One electron on the bare nuclei of C₃H₅NO₃ (SMILES O=[N+]([O-])C1COC1)

The 12 nuclei of C₃H₅NO₃ are fixed by this idealized Z-matrix, in bohr and degrees:
O1
N2 O1 2.34
O3 N2 2.34 O1 125.2
C4 N2 2.81 O1 117.4 O3 −177
C5 C4 2.89 N2 113.5 O1 −44
O6 C5 2.75 C4 90.8 N2 −129
C7 O6 2.75 C5 89.5 C4 17
H8 C4 2.07 N2 113.3 O1 89
H9 C5 2.07 C4 117.9 N2 −15
H10 C5 2.07 C4 115 N2 116
H11 C7 2.07 C4 117.9 N2 15
H12 C7 2.07 C4 115 N2 −116
One nonrelativistic electron in ℝ³ has H = −½Δ − Σ Zᵢ/rᵢ in atomic units. We enclose the deepest levels of this ion, C₃H₅NO₃⁵³⁺.

Bounds are rounded outwards (lower ones down, upper ones up). Percentages come from the printed numbers.

Near a nucleus Z, the other 11 attract by Φ + U₁ + U₂ + …, where the multipole Uₗ has the angular mean square (Mₗrˡ)²/(2l+1), so M₁ is the field. Its 1s level should be near e = −Z²/2 − Φ. Distances are shown rounded, but all sums use them unrounded.
O1: Φ = 7/2.34 + 8/4.15 + 6/4.41 + 6/5.37 + 8/7.56 + 6/6.69 + 1/5.47 + 1/5.07 + 1/6.36 + 1/6.97 + 1/8.30 ≈ 10.151, so e ≈ −42.151. The fields, 1.3 from N2, 0.46 from O3, 0.31 from C4, 0.21 from C5 and 7 more, combine to M₁ = 2.35; M₂ = 0.674 and M₃ = 0.245.
N2: Φ = 2×8/2.34 + 6/2.81 + 6/4.77 + 8/6.29 + 6/4.76 + 1/4.10 + 1/5.07 + 1/6.19 + 1/5.06 + 1/6.18 ≈ 13.727, so e ≈ −38.227. The fields, 1.5 from O1, 1.5 from O3, 0.76 from C4, 0.26 from C7 and 7 more, combine to M₁ = 0.315; M₂ = 0.863 and M₃ = 0.509.
O3: Φ = 8/4.15 + 7/2.34 + 6/4.41 + 6/6.71 + 8/7.57 + 6/5.37 + 1/5.46 + 1/6.998 + 1/8.31 + 1/5.08 + 1/6.35 ≈ 10.148, so e ≈ −42.148. The fields, 1.3 from N2, 0.46 from O1, 0.31 from C4, 0.21 from C7 and 7 more, combine to M₁ = 2.36; M₂ = 0.674 and M₃ = 0.245.
C4: Φ = 2×8/4.41 + 7/2.81 + 2×6/2.89 + 8/4.02 + 1/2.07 + 2×1/4.27 + 2×1/4.21 ≈ 13.691, so e ≈ −31.691. The fields, 0.89 from N2, 0.72 from C5, 0.72 from C7, 0.50 from O6 and 7 more, combine to M₁ = 1.27; M₂ = 0.394 and M₃ = 0.269.
C5: Φ = 8/5.37 + 7/4.77 + 8/6.71 + 6/2.89 + 8/2.75 + 6/3.87 + 1/4.20 + 2×1/2.07 + 1/5.08 + 1/5.56 ≈ 12.267, so e ≈ −30.267. The fields, 1.1 from O6, 0.72 from C4, 0.40 from C7, 0.31 from N2 and 7 more, combine to M₁ = 1.74; M₂ = 0.317 and M₃ = 0.245.
O6: Φ = 8/7.56 + 7/6.29 + 8/7.57 + 6/4.02 + 2×6/2.75 + 1/5.20 + 1/3.98 + 1/4.02 + 1/3.99 + 1/4.01 ≈ 10.278, so e ≈ −42.278. The fields, 0.79 from C5, 0.79 from C7, 0.37 from C4, 0.18 from N2 and 7 more, combine to M₁ = 2.08; M₂ = 0.392 and M₃ = 0.147.
C7: Φ = 8/6.69 + 7/4.76 + 8/5.37 + 6/2.89 + 6/3.87 + 8/2.75 + 1/4.21 + 1/5.07 + 1/5.56 + 2×1/2.07 ≈ 12.269, so e ≈ −30.269. The fields, 1.1 from O6, 0.72 from C4, 0.40 from C5, 0.31 from N2 and 7 more, combine to M₁ = 1.73; M₂ = 0.318 and M₃ = 0.245.

Cutting space into disjoint balls and their exterior, with Neumann conditions, lowers every level. For a nucleus alone in a ball of radius d, the slopes of hydrogen's regular s and p solutions at Zd give floors, in units of Z²: O (d = 0.7) has its first two levels above −0.503×64 and −0.181×64; N (d = 0.8) has its first two levels above −0.503×49 and −0.181×49; C (d = 0.9) has its first two levels above −0.504×36 and −0.183×36; H (d = 0.5) has no level under −3.056. In N2's ball the others attract by at most Σ Z/(distance − 0.8) ≈ 2×8/1.54 + 6/2.01 + 6/3.97 + 8/5.49 + 6/3.96 + 1/3.30 + 1/4.27 + 1/5.39 + 1/4.26 + 1/5.38, which rounds up to 19.1. The exterior's potential is harmonic, so it is lowest on some ball's surface. For each ball, here are that attraction, the floors under its first two levels, and the floor under the potential on its surface.
ball | others | first | second | surface
O1, O3 | 12.6 | −44.8 | −24.2 | −24.1
N2 | 19.1 | −43.8 | −28.0 | −27.9
C4 | 18.9 | −37.1 | −25.5 | −25.6
C5, C7 | 16.9 | −35.1 | −23.5 | −23.6
O6 | 12.7 | −44.9 | −24.3 | −24.2
H8 (the worst H) | 14.8 | −17.9 | – | −16.8
So at most 7 levels lie under ρ = −28, set by N2's second level, and the ground energy is at least −44.9, against −1458 for the united atom.

With that count, Temple's lower bound lies about σ²/(−28 − e) under the energy of a trial function with variance σ². A plain 1s has σ² ≈ M₁²/Z² + 9M₂²/2Z⁴ + 45M₃²/Z⁶. The factor 1 + Σ Uₗ(1/(lZ²) + r/((l+1)Z)), over l ≤ L, cancels those multipoles and gains about 9M₁²/4Z⁴ + 15M₂²/2Z⁶ + 525M₃²/8Z⁸.
O1: σ² ≈ 2.35²/64 + 0.674²/910 + 0.245²/5825 ≈ 0.087, and with every remainder bounded it is at most 0.088, costing 0.088/14.2 = 0.0062. Polarizing gains 0.0030 + 1.3×10⁻⁵ + 2.3×10⁻⁷, and leaves σ² ≤ 0.00083, 9.1×10⁻⁵, 7.4×10⁻⁵ for L = 1, 2, 3.
N2: σ² ≈ 0.315²/49 + 0.863²/534 + 0.509²/2614 ≈ 0.0035, and with every remainder bounded it is at most 0.0036, costing 0.0036/10.2 = 0.00035. Polarizing gains 9.3×10⁻⁵ + 4.7×10⁻⁵ + 2.9×10⁻⁶, and leaves σ² ≤ 0.0016, 0.00012, 6.1×10⁻⁶ for L = 1, 2, 3.
O3: σ² ≈ 2.36²/64 + 0.674²/910 + 0.245²/5825 ≈ 0.088, and with every remainder bounded it is at most 0.088, costing 0.088/14.1 = 0.0062. Polarizing gains 0.0031 + 1.3×10⁻⁵ + 2.3×10⁻⁷, and leaves σ² ≤ 0.00083, 9.1×10⁻⁵, 7.4×10⁻⁵ for L = 1, 2, 3.
C4: σ² ≈ 1.27²/36 + 0.394²/288 + 0.269²/1037 ≈ 0.045, and with every remainder bounded it is at most 0.046, costing 0.046/3.69 = 0.012. Polarizing gains 0.0028 + 2.5×10⁻⁵ + 2.8×10⁻⁶, and leaves σ² ≤ 0.00062, 0.00017, 7.2×10⁻⁵ for L = 1, 2, 3.
C5: σ² ≈ 1.74²/36 + 0.317²/288 + 0.245²/1037 ≈ 0.085, and with every remainder bounded it is at most 0.085, costing 0.085/2.27 = 0.037. Polarizing gains 0.0053 + 1.6×10⁻⁵ + 2.3×10⁻⁶, and leaves σ² ≤ 0.00089, 0.00032, 0.00024 for L = 1, 2, 3.
O6: σ² ≈ 2.08²/64 + 0.392²/910 + 0.147²/5825 ≈ 0.068, and with every remainder bounded it is at most 0.068, costing 0.068/14.3 = 0.0048. Polarizing gains 0.0024 + 4.4×10⁻⁶ + 8.5×10⁻⁸, and leaves σ² ≤ 0.00030, 4.7×10⁻⁵, 4.2×10⁻⁵ for L = 1, 2, 3.
C7: σ² ≈ 1.73²/36 + 0.318²/288 + 0.245²/1037 ≈ 0.084, and with every remainder bounded it is at most 0.085, costing 0.085/2.27 = 0.037. Polarizing gains 0.0052 + 1.6×10⁻⁵ + 2.3×10⁻⁶, and leaves σ² ≤ 0.00088, 0.00031, 0.00024 for L = 1, 2, 3.

Lehmann's method treats the 7 functions together: if (H−λ)(H−ρ) is negative on the span of m of them, m levels lie between λ and ρ. Terms between sites are bounded by Cauchy–Schwarz. This and Ritz's upper bounds take 1.1 s of interval arithmetic. The table has each level's enclosure without polarization, its widths before rounding as L grows, and the best enclosure.
level | near | L=0 | widths at L=1, 2, 3 | best | width/Φ
1 | O6 | [−42.2825, −42.2776] | 2×10⁻⁵, 3×10⁻⁶, 3×10⁻⁶ | [−42.280017, −42.280013] | 4×10⁻⁵%
2 | O1 | [−42.1576, −42.1513] | 6×10⁻⁵, 6×10⁻⁶, 5×10⁻⁶ | [−42.154452, −42.154446] | 6×10⁻⁵%
3 | O3 | [−42.1540, −42.1477] | 6×10⁻⁵, 6×10⁻⁶, 5×10⁻⁶ | [−42.150809, −42.150804] | 5×10⁻⁵%
4 | N2 | [−38.22727, −38.22691] | 0.0002, 1×10⁻⁵, 7×10⁻⁷ | [−38.2270536, −38.2270528] | 6×10⁻⁶%
5 | C4 | [−31.704, −31.690] | 0.0002, 4×10⁻⁵, 2×10⁻⁵ | [−31.69358, −31.69356] | 0.0001%
6 | C7 | [−30.306, −30.268] | 0.0004, 0.0001, 0.0001 | [−30.27397, −30.27386] | 0.0009%
7 | C5 | [−30.305, −30.267] | 0.0004, 0.0001, 0.0001 | [−30.27279, −30.27268] | 0.0009%

Only the rounding of the Z-matrix makes Φ differ within {O1, O3} and {C5, C7}, which symmetry would make equivalent. The O levels spread over at least 0.129, from O6 up to O3. The C levels spread over at least 1.42, from C4 up to C5. To more digits C5's e is in [−30.2674222, −30.2674221], so level 7 lies between 0.00525 and 0.00537 below it. The balls' −44.9 was 6.2% too low.